Choosing N-representability conditions beyond P, Q and G: 10 electrons in 8 orbitals of the molecule C=[SeH]N with its C–Se bond stretched to 3.90 Å

The molecule CH₅NSe (SMILES C=[SeH]N), with its C–Se bond stretched from 1.78 to 3.90 Å. Bond lengths in Å: Se–N 1.86; C–H5 1.08. We keep 10 electrons in 8 localized RHF/def2-SVP orbitals, and freeze the other 42. Filled in the mean field: 1 = σ(Se–N), 2 = σ(C–H5), 3 = s(Se), 4 = p(Se), 5 = sp(C). Empty: 6 = p(C), 7 = σ*(Se–N), 8 = σ*(C–H5).

H = Σ h_pq E_pq + ½ Σ (pq|rs)(E_pq E_rs − δ_qr E_ps), where E_pq = a_p†a_q + b_p†b_q, and a and b annihilate up and down electrons. Our bounds are for this finite model, defined by these rounded integrals, with h_pq = h_qp, (pq|rs) = (qp|rs) = (rs|pq) and all others zero. Repulsion integrals under 3 were replaced by their mean field. All energies are in millihartree.
h11 = −3114, h22 = −3014, h33 = −3188, h44 = −2750, h55 = −2758, h66 = −2650, h77 = −2473, h88 = −2117, h13 = −184, h14 = 4, h17 = −156, h23 = −1, h24 = 2, h25 = −146, h26 = 26, h28 = −235, h34 = 72, h35 = −8, h36 = −13, h37 = −115, h46 = 5, h47 = 7, h56 = 56, h57 = 3, h58 = −42, h67 = −2, h68 = 4, h78 = 1
(11|11) = 623, (11|22) = 112, (11|33) = 329, (11|44) = 337, (11|55) = 137, (11|66) = 126, (11|77) = 509, (11|88) = 114, (22|22) = 713, (22|33) = 132, (22|44) = 128, (22|55) = 432, (22|66) = 496, (22|77) = 117, (22|88) = 639, (33|33) = 522, (33|44) = 422, (33|55) = 156, (33|66) = 144, (33|77) = 364, (33|88) = 132, (44|44) = 427, (44|55) = 152, (44|66) = 141, (44|77) = 344, (44|88) = 128, (55|55) = 622, (55|66) = 531, (55|77) = 139, (55|88) = 444, (66|66) = 609, (66|77) = 128, (66|88) = 489, (77|77) = 469, (77|88) = 117, (88|88) = 629
(13|13) = 20, (14|14) = 14, (17|17) = 136, (25|25) = 23, (26|26) = 41, (28|28) = 151, (34|34) = 84, (37|37) = 50, (47|47) = 19, (56|56) = 63, (58|58) = 32, (68|68) = 29
(11|13) = 36, (11|17) = −98, (11|26) = −3, (11|28) = 8, (11|36) = 3, (11|37) = 65, (11|45) = 3, (11|46) = −9, (11|56) = −7, (11|58) = −4, (22|17) = 7, (22|25) = 6, (22|28) = 5, (22|34) = −15, (22|46) = 11, (22|58) = 40, (33|13) = −3, (33|17) = 76, (33|25) = 4, (33|26) = −5, (33|28) = 7, (33|36) = 6, (33|37) = −15, (33|45) = 3, (33|46) = −11, (33|56) = −10, (44|13) = 11, (44|17) = 58, (44|25) = 3, (44|26) = −5, (44|28) = 8, (44|36) = 4, (44|37) = 11, (44|45) = 4, (44|46) = −12, (44|56) = −11, (44|58) = −3, (55|14) = −3, (55|17) = 7, (55|25) = 28, (55|28) = 102, (55|34) = −21, (55|36) = −3, (55|45) = −3, (55|46) = 12, (55|47) = −3, (55|57) = −3, (55|58) = −9, (66|14) = −3, (66|17) = 7, (66|25) = 19, (66|28) = 116, (66|34) = −19, (66|36) = −3, (66|46) = 14, (66|57) = −3, (77|13) = 17, (77|17) = −62, (77|26) = −4, (77|28) = 7, (77|36) = 3, (77|37) = 34, (77|45) = 3, (77|46) = −9, (77|56) = −8, (77|58) = −3, (88|17) = 7, (88|28) = −5, (88|34) = −15, (88|46) = 11, (88|58) = 30
(13|17) = 9, (13|37) = 29, (14|34) = 11, (14|47) = 15, (17|37) = −11, (25|28) = 17, (25|58) = 17, (26|56) = 27, (26|68) = 30, (28|46) = 3, (28|58) = −14, (34|36) = −3, (34|47) = 14, (34|56) = 3, (45|56) = 3, (56|68) = 19

How cheaply can we bound the energy E of the lowest singlet to within 0.1? The variational 2-RDM (two-electron reduced density matrix) lower bound, or bootstrap, is a semidefinite program. Its unknowns are the one- and two-body moments (expectation values), and it minimizes ⟨H⟩ under conditions that the true state meets. The moments that it finds, the minimizer, need not be those of any state. They can be taken real, and averaged over spin rotations. We start with the sum rules ⟨N⟩ = 10, ⟨E_pq N⟩ = 10⟨E_pq⟩ and ⟨S²⟩ = 0, and with ⟨O†O⟩ ≥ 0 for every O that removes two electrons (the P condition), adds two (Q) or moves one (G). At each step we try further conditions, going on to larger ones, up to a limit, if none gains much. We shortlist them by their results, and from that list keep the cheapest that meets the target, or else the cheapest that gains at least two thirds as much as the best.

For orbital 1, say, α1 = a1†a1, β1 = b1†b1, α1′ = 1 − α1, n1 = E11, m1 = 2 − n1, S1 is its spin, and z1, s1 and d1 project on zero, single and double occupation. A configuration lists the number of electrons in each orbital. The upper bound comes from a trial state, here the lowest singlet eigenvector, at −17721.349. Its main configurations, with their weights rounded down, are 22222000 93.6%, 22220200 3.9%, 02222020 1.1%, 20222002 0.70%, 12122020 0.11%, 22022020 0.09%. Numbers are computed in floating point unless they are called proved. Proved bounds are rounded outwards. Unproved energies and gains can be off by 1 in their last digit, as we round them so that they add up. Working uses the printed numbers, an expectation value given without working uses the unrounded moments, and a 0 may be a small number rounded.

Step 1. P, Q and G give −17723.790, which leaves a gap of 2.441. We show a few of the moments, rounded, in units of 10⁻⁴. We mostly pick ones that differ a lot from the trial state's, or that a test below depends on.
moment | meaning | trial state | minimizer
m2m5 | holes in σ(C–H5) times holes in sp(C) | 20 | 259
m2n6 | holes in σ(C–H5) times electrons in p(C) | 49 | 279
m2n7 | holes in σ(C–H5) times electrons in σ*(Se–N) | 5 | 397
m2n8 | holes in σ(C–H5) times electrons in σ*(C–H5) | 311 | 400
n7n8 | electrons in σ*(Se–N) times electrons in σ*(C–H5) | 5 | 396
E82² | a pair from σ(C–H5) to σ*(C–H5) | −1720 | −1880
E62E65 | electrons from σ(C–H5) to p(C) and from sp(C) to p(C) | −76 | −280
Against the trial state, the minimizer changes the terms of H that move no electrons by +3.52. Among the others, it saves most on moving a pair from σ(C–H5) to σ*(C–H5) (−2.41), then two electrons from σ(C–H5) and sp(C) to p(C) (−1.10).
With K = n6 + n7 + n8 electrons excited, ⟨K(K − 1)⟩/⟨K⟩ would be 1 for double excitations alone. It is 1.06 in the trial state and 2.04 in the minimizer, whose excitations come in larger bunches.

Erdahl's T1 condition is ⟨O†O + OO†⟩ ≥ 0 for any sum O of products of three annihilators. The three-body terms cancel. T2 is like T1, but for products of a creator followed by two annihilators. The negative eigenvalues of the whole T1 matrix, over spin orbitals, add up to −1795 in those units, with most weight on products of the orbitals 268 (12%), 277 (10%), 267 (9%) and 158 (8%). Those of T2 add up to −9254, led by 7†18 (7%), 1†27 (6%), 2†15 (4%) and 5†28 (4%).

To find the numbered tests, we scan thousands of simple inequalities at the minimizer, and pick a few that it breaks, favouring short ones with a large estimated gain. For contrast, we sometimes add one that it meets.

(1) This tests the amplitude for moving a pair from σ(C–H5) to sp(C) with the T2 operators u = b5†a2a8 and v = b2†a5a8, writing (u,v) for ⟨u†v + vu†⟩.
(u,u) = ⟨α2β5′α8 + α2′β5α8′⟩ = ⟨½ m2 − ¼ m2m5 − ¼ m2n8 + ¼ m5n8 + ⅓ S2·S5 + ⅓ S2·S8 + ⅓ S5·S8⟩ = ½(209) − ¼(259) − ¼(400) + ¼(169) + ⅓(−3) + ⅓(0) + ⅓(−3) = −20, which is already impossible
(v,v) = ⟨β2′α5α8 + β2α5′α8′⟩ = ⟨½ m5 − ¼ m2m5 + ¼ m2n8 − ¼ m5n8 + ⅓ S2·S5 + ⅓ S2·S8 + ⅓ S5·S8⟩ = ½(886) − ¼(259) + ¼(400) − ¼(169) + ⅓(−3) + ⅓(0) + ⅓(−3) = 434
(u,v) = ⟨−a5†b5†b2a2⟩ = ⟨−½ E52²⟩ = −½(185) = −92.5
For O = 5u + v, (O,O) = 25(−20) + 434 + 10(−92.5) = −991, which is impossible. The trial state gives 30.

(2) An odd number of electrons in σ(C–H5), p(C) and σ*(C–H5) leaves a net spin. With Y = m2 − n6 − n8 + 1 and T = S2 + S6 − S8, Y + 2Tz is odd, so its square is at least 1, and averaging over rotations gives 3Y² + 4T² ≥ 3.
⟨Y²⟩ = ⟨1 + 3 m2 − n6 − n8 + 2 z2 + 2 d6 + 2 d8 − 2 m2n6 − 2 m2n8 + 2 n6n8⟩ = 10000 + 3(209) − 909 − 203 + 2(103) + 2(417) + 2(100) − 2(279) − 2(400) + 2(173) = 9743
⟨T²⟩ = ⟨¾ s2 + ¾ s6 + ¾ s8 + 2 S2·S6 − 2 S2·S8 − 2 S6·S8⟩ = ¾(2) + ¾(75) + ¾(3) + 2(−1) − 2(0) − 2(1) = 56
⟨3Y² + 4T² − 3⟩ = 3(9743) + 4(56) − 30000 = −547, which is impossible. The trial state gives 7.4.

(3) An orbital that is empty or doubly occupied acts as a spin ½ (Anderson's pseudospin), which adding a pair flips. W = ¼[(n7 − 1)(n8 − 1) + (E78² + E87²)] is a product of the pseudospins of σ*(Se–N) and σ*(C–H5). It is ¼ or −¾ if neither is singly occupied, and otherwise 0. So W ≤ ¼(1 − s7).
⟨¼(1 − s7) − W⟩ = ⟨¼ n8 + ½ d7 − ¼ n7n8 − ½ E87²⟩ = ¼(203) + ½(152) − ¼(396) − ½(0) = 27.75, so it holds. The trial state gives 116.

Braces limit O to some orbitals. Three sets in braces give the orbitals for each of O's three factors. Doublet or quartet limits O to that spin. We can ask that a few orbitals have a positive reduced density matrix, with only the electron numbers and spins that the other orbitals can complete. Its higher moments are new unknowns, shared with any other condition on those orbitals. The Brillouin conditions are ⟨[H, E_pq]⟩ = 0, which holds in any eigenstate.
A condition's cost is its number of Lagrange multipliers: one for an equation or inequality, and r(r + 1)/2 for each spin block with r rows, which makes 6304 for P, Q and G. Its least eigenvalue is that of its matrix at the current minimizer, in the moments' units, with a row for each distinct product of operators. Its gain is the rise in the bound when we add it and solve again. A density matrix has a row for each allowed state. Higher moments are chosen to make the least eigenvalue as large as possible, even where kept conditions share them.
To search for good orbitals for a type of condition, we estimate the gains of many choices, solve with up to three of the most promising, and list the best. Other candidates may just take the orbitals of a numbered test. In all we solve with 14 conditions, and list 9.
condition | cost | least eigenvalue | gain
(1) alone | 1 | – | 0.494
(2) alone | 1 | – | 0.198
Brillouin conditions | 28 | – | 0.000
(2) for every choice of orbitals | 168 | – | 0.209
T1 on {2,5,6,8} | 220 | −53 | 2.063
T2 on {2,5,8} | 423 | −46 | 1.471
density matrix of {2,5,6,8} | 902 | −2.1 | 2.260
T1 on {6,8}{2,5,6,8}{2,3,4,5,6} | 1008 | −49 | 1.904
quartet T2 on {2,4,5,6,8} | 1275 | −53 | 1.998
Nothing comes from the Brillouin conditions, since P, Q and G are the same in any orbitals, so that no rotation of the minimizer can lower its energy. We keep T1 on {2,5,6,8}, and the gap falls to 0.378.

Step 2. The unit is now 10⁻⁵.
moment | meaning | trial state | minimizer
z2 | σ(C–H5) empty | 833 | 866
m1m2 | holes in σ(Se–N) times holes in σ(C–H5) | 45 | 3048
m2n6 | holes in σ(C–H5) times electrons in p(C) | 494 | 1182
m2n7 | holes in σ(C–H5) times electrons in σ*(Se–N) | 52 | 3455
E82² | a pair from σ(C–H5) to σ*(C–H5) | −17199 | −17569
⟨K(K − 1)⟩/⟨K⟩ is 2.11, against 1.06 in the trial state.

The negative eigenvalues of T1 add up to −10851, led by 277 (15%), 118 (10%), 156 (7%) and 278 (7%). Those of T2 add up to −60153, led by 1†27 (9%), 7†18 (8%), 2†18 (3%) and 7†17 (3%).

(4) X = n6 + n8 − m2 − m5, the electrons in σ(C–H5), sp(C), p(C) and σ*(C–H5) less 4, takes integer values, so X² ≥ X.
⟨X⟩ = ⟨n6 + n8 − m2 − m5⟩ = 95
⟨X²⟩ = ⟨m2 + m5 + n6 + n8 + 2 z2 + 2 z5 + 2 d6 + 2 d8 + 2 m2m5 − 2 m2n6 − 2 m2n8 − 2 m5n6 − 2 m5n8 + 2 n6n8⟩ = 49
⟨½X(X − 1)⟩ = ½(49) − ½(95) = −23, which is impossible. The trial state gives 0.2.

(5) This tests the amplitude for moving a pair from σ(Se–N) to σ*(Se–N) with the T2 operators u = E21a1 and v = E27a7.
(u,u) = ⟨½ m2 + z1 − ½ m1m2⟩ = ½(1810) + 1236 − ½(3048) = 617
(v,v) = ⟨1 − ½ m2 − n7 + d7 + ½ m2n7⟩ = 100000 − ½(1810) − 3039 + 1506 + ½(3455) = 99289.5
(u,v) = ⟨½ E71²⟩ = ½(−22064) = −11032
For O = 9u + v, (O,O) = 81(617) + 99289.5 + 18(−11032) = −49309.5, which is impossible. The trial state gives 67444.

(6) The spin of sp(C) can couple to σ(C–H5) only while that holds one electron, and S2·S5 is −¾ in a singlet and ¼ in a triplet. So S2·S5 ≥ −¾ s2.
⟨¾ s2 + S2·S5⟩ = ¾(78) + (−70) = −11.5, which is impossible. The trial state gives 4.4.

T2′ extends T2 by letting each of its two squares add its own single annihilators, on any of the same orbitals, to O.
We solve with 13 conditions, and list 8.
condition | cost | least eigenvalue | gain
(4) alone | 1 | – | 0.024
density matrix of {2,5} | 15 | −9.7 | 0.055
T2′ on {2,5} | 81 | −39 | 0.054
(5) for every choice of orbitals | 336 | – | 0.016
T2 on {2,5,8} | 423 | −41 | 0.080
T1 on {1,2,3,4,7} | 875 | −801 | 0.051
density matrix of {2,5,6,8} | 902 | −3.4 | 0.197
quartet T2 on {1,2,5,6,7} | 1275 | −656 | 0.101
We keep the density matrix of {2,5,6,8}, and the gap falls to 0.181.

Step 3.
moment | meaning | trial state | minimizer
m1m2 | holes in σ(Se–N) times holes in σ(C–H5) | 45 | 2966
m2n7 | holes in σ(C–H5) times electrons in σ*(Se–N) | 52 | 3418
n7n8 | electrons in σ*(Se–N) times electrons in σ*(C–H5) | 51 | 2879
E65² | a pair from sp(C) to p(C) | −39271 | −39361
E82² | a pair from σ(C–H5) to σ*(C–H5) | −17199 | −17274
⟨K(K − 1)⟩/⟨K⟩ is 1.84, against 1.06 in the trial state.

The negative eigenvalues of T1 add up to −6429, led by 277 (25%), 118 (13%), 278 (11%) and 156 (9%). Those of T2 add up to −41066, led by 1†27 (14%), 7†18 (9%), 7†17 (3%) and 2†11 (3%).

We solve with 10 conditions, and list 5.
condition | cost | least eigenvalue | gain
T2′ on {4,6} | 81 | −1.8 | 0.000
T2 on {1,2,7} | 423 | −1022 | 0.032
T1 on {1,2,3,4,7} | 875 | −810 | 0.043
quartet T2 on {1,2,5,6,7} | 1275 | −655 | 0.038
T1 on {1,2,7}{2,3,8}{1,3,5,7,8} | 1602 | −776 | 0.039
We keep T2 on {1,2,7}, and the gap falls to 0.149.

Step 4.
moment | meaning | trial state | minimizer
m5n7 | holes in sp(C) times electrons in σ*(Se–N) | 250 | 2793
n6n7 | electrons in p(C) times electrons in σ*(Se–N) | 251 | 3180
E65² | a pair from sp(C) to p(C) | −39271 | −39382
E73² | a pair from s(Se) to σ*(Se–N) | −6403 | −6510
E75n6 | an electron from sp(C) to σ*(Se–N), times electrons in p(C) | 11 | 452
Against the trial state, the minimizer changes the terms of H that move no electrons by +0.349. Among the others, it saves most on moving a pair from sp(C) to p(C) (−0.070), then a pair from s(Se) to σ*(Se–N) (−0.054), then an electron from σ(C–H5) to sp(C) (−0.048).
⟨K(K − 1)⟩/⟨K⟩ is 1.67, against 1.06 in the trial state.

The negative eigenvalues of T1 add up to −3508, led by 278 (18%), 258 (13%), 156 (13%) and 268 (6%). Those of T2 add up to −20150, led by 6†56 (5%), 7†56 (4%), 5†56 (4%) and 7†17 (4%).

(7) This tests the amplitude for moving an electron from sp(C) to σ*(Se–N) with the T2 operators u = b5†a5a6, v = b7†a5a6 and w = b7†a6a7.
(u,u) = ⟨α5β5′α6 + α5′β5α6′⟩ = ⟨½ m5 − z5 + ⅔ S5·S6⟩ = 49
(v,v) = ⟨α5α6β7′ + α5′α6′β7⟩ = ⟨½ n6 − ¼ m5n6 + ¼ m5n7 − ¼ n6n7 + ⅓ S5·S6 + ⅓ S5·S7 + ⅓ S6·S7⟩ = 5
(w,w) = ⟨α6α7β7′ + α6′α7′β7⟩ = ⟨½ n7 − d7 + ⅔ S6·S7⟩ = 13
(u,v) = ⟨b7†b5α5′ − b7†b5α6⟩ = ⟨½ E75m5 − ⅓ E75n6 − ⅙ E65E76⟩ = −130
(u,w) = ⟨a5†b7†b5a7⟩ = ⟨−⅔ S5·S7⟩ = −1
(v,w) = ⟨−a7†a5α6 + a7†a5β7⟩ = ⟨½ E75n7 − ⅙ E75n6 + ⅙ E65E76⟩ = −117
For O = u + v + w, (O,O) = 49 + 5 + 13 + 2(−130) + 2(−1) + 2(−117) = −429, which is impossible. The trial state gives 148. Mixing in 429/577 ≈ 74% of the trial state would repair it, so alone it can close at most that much of the gap.

We solve with 29 conditions, and list 12. From a long list like this one we also drop some at random, but never the best of all.
condition | cost | least eigenvalue | gain
(7) alone | 1 | – | 0.009
T2′ on {4,6} | 81 | −1.9 | 0.000
density matrix of {5,6,7} | 105 | −41 | 0.019
T2 on {5,6,7} | 423 | −492 | 0.012
T1 on {1,2,3,4,7} | 875 | −7.0 | 0.019
quartet T2 on {2,5,6,7,8} | 1275 | −186 | 0.019
quartet T2 on {2,5,7}†{1,3,5,6,7,8}{2,3,5,6,7,8} | 2016 | −182 | 0.018
T1 on {1,2,3,4,6,7} | 2695 | −7.2 | 0.019
T1 on {1,2,3,4,5,6,7} | 6958 | −156 | 0.037
T2′ on {1,2,3,4,7} | 10455 | −414 | 0.055
all of T1 | 15792 | −193 | 0.058
T2 on {2,3,4,5,6,8}†{2,5,8}{2,3,4,5,6,7,8} | 23796 | −214 | 0.064
We keep T2′ on {1,2,3,4,7}, and the gap falls to 0.094.

These four additions cost 12000, and meet the target. Leaving out each addition in turn would lose 0.000, 0.151, 0.000 and 0.055. So T2 on {1,2,7}, the costliest that the target can spare, could now be dropped, which would save 423 and leave a gap of 0.094. For comparison, P, Q and G would leave 0.235 with all of T1 at a cost of 15792, or 0.002 with all of T2′ at a cost of 164856.

For the conditions that we kept, the Lagrange multipliers write H as a constant plus terms with nonnegative expectation values (a sum-of-squares certificate, too long to print). Rounding them and the trial state, checking in exact arithmetic and rounding the result outwards proves −17721.444 ≤ E ≤ −17721.348.
Evaluating the certificate in the trial state shows where the remaining gap is, rounded so as to add up: 0.001 in P, 0.010 in Q, 0.072 in G, 0.005 in the density matrix of {2,5,6,8} and 0.006 in T2′ on {1,2,3,4,7}. The other conditions have under 0.001 each.